Weighted clusters for the spin-1/2 XXZ model on a modulated body-centred cubic lattice, J = (1, 0.6, 0.5, 0.5), Δ = 0.5

Spins 1/2 sit on an infinite body-centred cubic lattice with a periodic pattern of couplings. Its 3D cell has four sites (A1 to A4), and A2(1,1,0) is A2 shifted by (1,1,0) cells. Each cell's 16 bonds form four symmetry classes:
class 1, J₁ = 1: A1–A4, A2–A3 (making dimers)
class 2, J₂ = 0.6: A1–A2, A1–A2(1,1,0), A3–A4(0,0,−1), A3–A4(−1,−1,−1) (making chains)
class 3, J₃ = 0.5: A1–A4(−1,−1,0), A2–A3(−1,−1,0) (making dimers)
class 4, J₄ = 0.5: A1–A1(1,0,0), A1–A1(0,1,0), A2–A2(1,0,0), A2–A2(0,1,0), A3–A3(1,0,0), A3–A3(0,1,0), A4–A4(1,0,0), A4–A4(0,1,0) (making sheets)
H = Σ J (SˣᵢSˣⱼ + SʸᵢSʸⱼ + Δ SᶻᵢSᶻⱼ) counts each bond once, with Δ = 0.5 and ħ = 1. Bound the ground-state energy per site, e.

Bounds are rounded outwards (lower ones down, upper ones up). Unless stated otherwise, gaps and percentages come from the printed numbers.

Let t₁, t₂, t₃, t₄ be the means of ⟨SˣSˣ + SʸSʸ⟩ over each class and z₁, z₂, z₃, z₄ those of ⟨SᶻSᶻ⟩ over each class. Then e = 0.5 t₁ + 0.6 t₂ + 0.25 t₃ + t₄ + 0.25 z₁ + 0.3 z₂ + 0.125 z₃ + 0.5 z₄. One bond splits by its total Sᶻ, with levels −0.625, 0.375, 0.125 in class 1; −0.375, 0.225, 0.075 in class 2; −0.3125, 0.1875, 0.0625 in classes 3 and 4. Term by term, e ≥ −(1/2) × 0.625 − 0.375 − (5/2) × 0.3125 > −1.4688.

Any state bounds e from above. These repeat a unit along the given cell vectors, perhaps with commuting or disjoint gates on top, so that interval arithmetic can evaluate them on the infinite lattice.
optimized unit | repeated by | e ≤
eight unentangled spins | (1,1,0) (1,−1,0) (0,0,1) | −0.5875 + 10⁻⁶
eight spins with 32 commuting gates exp(−iθSᶻSᶻ), one a bond, in local axes | (1,1,0) (1,−1,0) (0,0,1) | −0.6373
one 16-site cluster | (2,0,0) (1,1,−1) (0,2,0) | −0.6201
one 16-site cluster joined by four 4-site gates | (2,0,0) (1,1,−1) (0,2,0) | −0.6293

For Anderson's cluster bound, spread one cell's total couplings, 2 for t₁, 2.4 for t₂, 1 for t₃, 4 for t₄, 1 for z₁, 1.2 for z₂, 0.5 for z₃ and 2 for z₄, over the matching terms in a cluster, to make an operator W. Averaged over its symmetry copies, ⟨W⟩ = 4e in the ground state, so e ≥ λ/4 for its lowest eigenvalue λ. The weights can be tuned, and other terms added with weights that cancel over equivalent places, since neither changes that average. These are five of 38 clusters tried with tuned weights, each the best trade-off of bound and simplicity in its size range, except IV, picked as a weaker contrast:
I, A1 with five of its eight neighbours and one further site: A1, A2, A4(−1,−1,0), A1(−1,0,0), A1(0,−1,0), A1(−1,−1,0), A4
II, A1 with seven of its eight neighbours and one further site: A1, A2, A4(−1,−1,0), A1(−1,0,0), A1(0,−1,0), A1(−1,−1,0), A4, A1(1,0,0), A1(0,1,0)
III, A1 with its eight neighbours and three further sites: A1, A2, A4(−1,−1,0), A1(−1,0,0), A1(0,−1,0), A1(−1,−1,0), A2(1,1,0), A4, A1(1,0,0), A1(0,1,0), A4(−1,0,0), A4(0,−1,0)
IV, a class-3 bond with ten of its 14 neighbours: A1, A4(−1,−1,0), A4, A1(−1,−1,0), A2, A3(0,0,1), A2(1,1,0), A3(−1,−1,1), A1(−1,0,0), A1(0,−1,0), A4(−1,0,0), A4(0,−1,0)
V, A1 with its eight neighbours and five further sites: A1, A2, A4(−1,−1,0), A1(−1,0,0), A1(0,−1,0), A1(−1,−1,0), A2(1,1,0), A4, A1(1,0,0), A1(0,1,0), A2(1,0,0), A2(0,1,0), A4(−1,0,0), A4(0,−1,0)

The table has certified lower bounds on e, with the number of free weights in brackets. The gap is from a row's best bound to the best trial state's energy, relative to that energy's magnitude, 0.6373.
cluster | sites | bonds by class | equal weights | tuned weights | added pair terms | added four-site terms | gap | seconds
I | 7 | 2+2+1+4 | −0.7620 | −0.7556 (6) | −0.7532 (8) | −0.7532 (10) | 18% | 0.4
II | 9 | 2+2+1+6 | −0.7354 | −0.7205 (8) | −0.7152 (16) | not run | 12% | 0.6
III | 12 | 4+3+3+10 | −0.7334 | −0.6934 (18) | −0.6847 (40) | not run | 7.4% | 7
IV | 12 | 4+6+1+8 | −0.7305 | −0.7104 (8) | −0.7064 (12) | not run | 11% | 2
V | 14 | 4+7+3+14 | −0.7281 | −0.6877 (26) | −0.6774 (62) | not run | 6.3% | 35
On V, tuned weights close 44% of the gap from −0.7281 and added pair terms 11%.

Number the sites of IV from 1 to 12. Each row's terms share its weight evenly.
for | terms | equal weight | mean in a ground state of that W | tuned weight
t₁ | 1–3, 2–4 | 1 | −0.244 | 2.56
t₁ | 9–11, 10–12 | 1 | −0.325 | −0.56
t₂ | 1–5, 2–6 | 0.8 | −0.266 | 1.19
t₂ | 1–7, 2–8 | 0.8 | −0.274 | 0.81
t₂ | 3–6, 4–5 | 0.8 | −0.312 | 0.4
t₃ | 1–2 | 1 | −0.292 | 1
t₄ | 1–9, 1–10, 2–11, 2–12 | 2 | −0.256 | 3.86
t₄ | 3–11, 3–12, 4–9, 4–10 | 2 | −0.283 | 0.14
z₁ | 1–3, 2–4 | 0.5 | −0.043 | −0.26
z₁ | 9–11, 10–12 | 0.5 | −0.098 | 1.26
z₂ | 1–5, 2–6 | 0.4 | −0.047 | 0.39
z₂ | 1–7, 2–8 | 0.4 | −0.051 | 0.77
z₂ | 3–6, 4–5 | 0.4 | −0.085 | 0.04
z₃ | 1–2 | 0.5 | −0.074 | 0.5
z₄ | 1–9, 1–10, 2–11, 2–12 | 1 | −0.049 | 0.38
z₄ | 3–11, 3–12, 4–9, 4–10 | 1 | −0.071 | 1.62
Equal weights let t₁ be −0.325 on 9–11 but −0.244 on the equivalent 1–3. Tuning gives these two terms the weights −0.28 and 1.3, and both means become −0.283 in a mixture of the tuned W's lowest states. For total Sᶻ = 0, 1, 2, 3, 4, W's lowest levels are −2.8413, −2.8000, −2.6557, −2.3370, −1.7642, and no other sector goes below the least of them. With these rounded weights, interval Cholesky factorization proves W ≥ −2.8413, so e ≥ −0.7104.

That optimum still tells apart operators that the lattice makes equivalent. Added terms equalize the sets (a) and (b) in turn, each the best of up to four tried, using two of the four further free weights.
set | added terms | mean just before its turn | weight
(a) | SˣSˣ + SʸSʸ on 1–4, 2–3 | 0.232 | −0.39
(a) | SˣSˣ + SʸSʸ on 5–7, 6–8 | 0.285 | 0.39
(b) | Sᶻ₁Sᶻ₆, Sᶻ₂Sᶻ₅ | 0.004 | 0.2
(b) | Sᶻ₄Sᶻ₈, Sᶻ₃Sᶻ₇ | −0.008 | −0.2
The 16 earlier weights are now 2.55, −0.55, 1.46, 1.36, −0.42, 1, 3.58, 0.42, −0.22, 1.22, 0.13, 0.31, 0.76, 0.5, 1.03, 0.97. With this rounding, W ≥ −2.8257, so e ≥ −0.7065, a gain of 0.0039. With unrounded weights, the two steps bring 92% and 8% of the gain. The table's −0.7064 comes from a separate certificate, with all twelve free weights tuned to seven decimals.

The best lower bound is the table's entry for V with added pair terms, whose certificate isn't printed. So −0.6774 ≤ e ≤ −0.6373, which is 0.0498 to 0.0899 below the unentangled state's −0.5875. Quantum Monte Carlo on 1600 sites at temperature 1/40 gives an uncertified −0.6430 ± 0.0003, 86% of the way from the lower bound to the upper.
uncertified mean | optimum of cluster V | best trial state | difference × coefficient in e
t₁ | −0.2930 | −0.2830 | 0.0050
t₂ | −0.2722 | −0.2546 | 0.0106
t₃ | −0.2648 | −0.2491 | 0.0039
t₄ | −0.2617 | −0.2491 | 0.0126
z₁ | −0.0516 | −0.0469 | 0.0012
z₂ | −0.0330 | −0.0248 | 0.0025
z₃ | −0.0279 | −0.0202 | 0.0010
z₄ | −0.0267 | −0.0202 | 0.0033
The last column adds up to 0.0401, which is cluster V's gap.

Retuning cluster III, without added terms, at other values of Δ gives these bounds, beside some of its uncertified means:
Δ | e ≥ | z₁ | z₂ | z₃ | z₄
−0.1 | −0.6447 | −0.04 | −0.03 | −0.03 | −0.02
0.1 | −0.6599 | −0.05 | −0.04 | −0.03 | −0.03
0.3 | −0.6761 | −0.05 | −0.04 | −0.03 | −0.03
0.7 | −0.7121 | −0.07 | −0.04 | −0.03 | −0.03
0.9 | −0.7326 | −0.07 | −0.04 | −0.04 | −0.04
1.3 | −0.8769 | −0.21 | −0.21 | −0.20 | −0.20
Used as a trial state at another Δ, the original ground state has energy e + (0.5 z₁ + 0.6 z₂ + 0.25 z₃ + z₄)(Δ − 0.5), which can't be below that row's bound. Since e ≤ −0.6373, Δ = 0.9 gives 0.5 z₁ + 0.6 z₂ + 0.25 z₃ + z₄ ≥ (−0.7326 + 0.6373)/0.4 ≥ −0.239 and Δ = −0.1 gives 0.5 z₁ + 0.6 z₂ + 0.25 z₃ + z₄ ≤ (−0.6447 + 0.6373)/(−0.6) ≤ 0.013.